An electron outside a charged metal sphere

The sphere has radius a = 60 and charge 1, and the electron has ℓ = 0. At height z, with the centrifugal term included, v = 0.25/z − 0.25/(z + 120) − 30/(z + 60)² + 1/(z + 60). In atomic units H = −½ d²/dz² + V on the continuum z > 0, with a hard wall at 0 and V = −v. Enclose E, the lowest level.

Bounds are rounded outwards (lower ones down, upper ones up). Gaps and percentages come from the printed numbers.

Near 0, v ≈ 0.25/z + 0.00625, and far out v ≈ 1/(z + 60) + 108000/(z + 60)⁴.

The positive function ψ = z (z + 350)^(2.38) exp(−0.2568z) has
  Hψ/ψ = V − 0.03297312 + 0.25/z + 0.617984/(z + 350) − 1.6422/(z + 350)².
Interval arithmetic shows that this exceeds −0.0377 everywhere, so by Barta's theorem E does too.
Some values, each from the unrounded v:
z | z·v | V | Hψ/ψ
0.2 | 0.251 | −1.26 | −0.0375
0.6 | 0.254 | −0.423 | −0.0375
1 | 0.256 | −0.256 | −0.0375
3 | 0.269 | −0.0896 | −0.0375
4 | 0.275 | −0.0688 | −0.0375
6 | 0.288 | −0.0479 | −0.0375
9 | 0.306 | −0.0340 | −0.0375
10 | 0.312 | −0.0312 | −0.0375
30 | 0.422 | −0.0141 | −0.0371

Temple's E ≥ ⟨H⟩ − variance/(ρ − ⟨H⟩) needs a floor ρ under all but one level. Counting nodes in a staircase below V gives ρ = −0.014. The trial φ = z exp(−0.25z) has Hφ = z (−0.03125)exp(−0.25z) + (V + 0.25/z)φ, so ⟨H⟩ ≈ 0.031250 − 0.068765 = −0.037515, the first term being kinetic, with variance 1.30e-9. Subtracting 1.30e-9/0.0235 gives E ≥ −0.03752.

Lehmann's and Ritz's bounds from z (1 + (α − 0.25)z)exp(−αz), with a geometric sequence of α chosen afresh in each row. The moments (uncertified) are Ritz's, and the variance is that of the mixture with the highest Temple bound. Gaps are relative to the binding at the best upper bound.
functions | first α | ratio | ⟨z⟩ | ⟨v⟩ | variance | lower | upper | gap/binding | seconds, given the α
1 | 0.25 | – | 6.00 | 0.0688 | 1.3e-9 | −0.037515225 | −0.037515168 | 1.5e-6 | 0.01
2 | 0.24 | 1.2 | 5.99 | 0.0688 | 7.9e-12 | −0.03751521839 | −0.03751521805 | 9.1e-9 | 0.01

So −0.03751521839 ≤ E ≤ −0.03751521805. Half of the variance comes from z < 16 with one function, and from z < 14 with 2. Relative to the binding energy, the earlier lower bound falls short of the best upper one by 0.49% (Barta). The state is bound by about 1020 meV, 0.32 nm above the wall on average.

Some low levels:
level | lower | upper
1 | −0.037516 | −0.037515
2 | −0.013719 | −0.013718
3 | −0.008615 | −0.008614
4 | −0.006303 | −0.006302